How much frustration a ferromagnet on a bond-depleted face-centred cubic lattice survives, J = (J₁, −1)

Spins 1/2 sit on an infinite face-centred cubic lattice with 1/4 of its bonds removed. Its 3D cell has four sites (A1 to A4), and A2(−1,0,0) is A2 shifted by (−1,0,0) cells. Each cell's 18 bonds form two symmetry classes:
class 1, J₁ > 0: A1–A2, A1–A3, A1–A4, A2–A3, A2–A4, A3–A4 (making tetrahedra)
class 2, J₂ = −1: A1–A2(−1,0,0), A1–A2(0,0,1), A1–A3(0,1,0), A1–A3(0,0,1), A1–A4(−1,0,0), A1–A4(0,1,0), A2–A3(1,0,0), A2–A3(0,1,0), A2–A4(0,1,0), A2–A4(0,0,−1), A3–A4(−1,0,0), A3–A4(0,0,−1) (making a connected net)
H = Σ J Sᵢ·Sⱼ counts each bond once, with ħ = 1. Bound J₁*, the largest J₁ at which the fully polarized state is a ground state.

Bounds are rounded outwards (lower ones down, upper ones up), and a tiny safety margin can shift even round values. Gaps and percentages come from the printed bounds.

Let p₁, p₂ average the singlet projector Π = 1/4 − S·S by class. A cell's energy exceeds the polarized state's by −6J₁p₁ + 12p₂. Three spins obey aΠ₁₂ + bΠ₂₃ ≥ Π₁₃/(1/a + 1/b) for a, b > 0, like conductances in series. The path A1–A4(0,1,0)–A2 spans a class-1 bond. Sharing each ferromagnetic coupling among that path's symmetry copies gives 1 to each of its two class-2 bonds. So J₁* ≥ 1/(2 × 1) = 1/2.

To test a magnon, tilt the spins by small angles proportional to u = 0, 1, 0, −1 on A1, A2, A3, A4, changing sign with each step along the second or third axis. A bond's Π is then proportional to (Δu)², and by class Σ(Δu)² is 4 × 1² + 2² = 8 and 8 × 1² = 8. So J₁* ≤ 8/8 = 1.

Each of these optimized states lies below the polarized one for J₁ over its entry, by interval arithmetic.
state | J₁* ≤
two magnons over 3000 nearby relative positions, with Bloch phases (0°, 180°, 0°) per cell | 0.918
three magnons over 9000 nearby relative positions, with Bloch phases (180°, 180°, 180°) per cell | 0.939
four magnons over 12000 nearby relative positions, with Bloch phases (0°, 180°, 180°) per cell | 0.977
eight unentangled spins, repeated by (1,0,0) (0,1,1) (0,1,−1), with p₁ = 0.33 | 1.001
one 16-site cluster, repeated by (1,0,0) (0,2,0) (0,1,−2), with p₁ = 0.43 | 0.844
one 16-site cluster joined by four 4-site gates, repeated by (1,0,0) (0,2,0) (0,0,2), with p₁ = 0.42 | 0.820

Spread the coefficients of −6J₁p₁ + 12p₂ over a cluster to make an operator W, perhaps with added terms whose weights cancel over equivalent places. If W ≥ 0, then summing its symmetry copies shows that no state lies below the polarized one, so J₁* ≥ J₁. Here are six of 49 clusters tried with tuned weights, each the best trade-off of bound and simplicity in its size range, except IV, picked as a weaker contrast:
I, A1 with two of its nine neighbours: A1, A3(0,1,0), A4(0,1,0)
II, a triangle with five of its 17 neighbours: A1, A3, A2(−1,0,0), A4, A1(0,−1,0), A3(0,0,1), A2(0,−1,0), A2(0,0,1)
III, a triangle with eight of its 17 neighbours: A1, A3, A2(−1,0,0), A4(−1,0,0), A2, A1(0,0,−1), A3(0,1,0), A4(0,1,0), A4(0,0,−1), A4(−1,1,0), A4(−1,0,−1)
IV, a class-2 square with eight of its 20 neighbours: A1, A2(−1,0,0), A4(−1,1,0), A3(0,1,0), A2, A3, A1(−1,0,0), A1(0,1,0), A4(−1,0,0), A4(0,1,0), A2(−1,1,0), A3(−1,1,0)
V, a tetrahedron with nine of its 20 neighbours: A1, A3, A2(−1,0,0), A4(−1,0,0), A2, A1(−1,0,0), A3(−1,0,0), A1(0,0,−1), A3(0,1,0), A4(−1,1,0), A4(−1,0,−1), A4(0,1,0), A4(0,0,−1)
VI, a class-1 bond with its twelve neighbours: A1, A2, A3, A4, A3(0,1,0), A4(0,1,0), A1(1,0,0), A1(0,0,−1), A2(−1,0,0), A2(0,0,1), A3(1,0,0), A3(0,0,1), A4(−1,0,0), A4(0,0,−1)
The table has the best J₁ at which a search by Newton's method certified each, to 0.001, with the number of free weights in brackets.
cluster | sites | equal weights | tuned weights | added pair terms | added four-site terms | gap relative to 0.820 | seconds
I | 3 | 0.499 | none free | none free | not run | 39% | <0.1
II | 8 | 0.569 | 0.591 (6) | 0.601 (9) | 0.623 (52) | 24% | 0.8
III | 11 | 0.495 | 0.634 (10) | 0.635 (22) | not run | 23% | 5
IV | 12 | 0.446 | 0.611 (3) | none free | not run | 25% | 2
V | 13 | 0.188 | 0.634 (14) | 0.641 (30) | not run | 22% | 27
VI | 14 | 0.549 | 0.660 (8) | 0.670 (21) | not run | 18% | 21

At J₁ = 0.66, number the sites of VI from 1 to 14 and share out these weights evenly:
Π, class 1, total −3.96: −0.814 over 1–2; −1.975 over 1–3, 1–4, 2–3, 2–4; −0.029 over 3–4; −0.303 over 5–6; −0.839 over 7–11, 8–14, 9–13, 10–12
Π, class 2, total 12: 3.468 over 1–5, 1–6, 2–5, 2–6; 2.007 over 1–9, 1–10, 2–7, 2–8; 2.007 over 1–12, 1–13, 2–11, 2–14; 2.259 over 3–8, 3–9, 4–7, 4–10; 2.259 over 3–13, 3–14, 4–11, 4–12
Interval Cholesky factorization proves W ≥ 0.0013 outside the polarized multiplet, where it vanishes, so J₁* ≥ 0.66.

The best lower bound is the table's entry for VI with added pair terms, whose certificate isn't printed. So 0.670 ≤ J₁* ≤ 0.820. Cluster VI closes 53% of the distance from 0.5 to 0.820. The softest single magnon found would put the threshold at 1.000, which the state of one 16-site cluster joined by four 4-site gates proves too high by at least 0.180.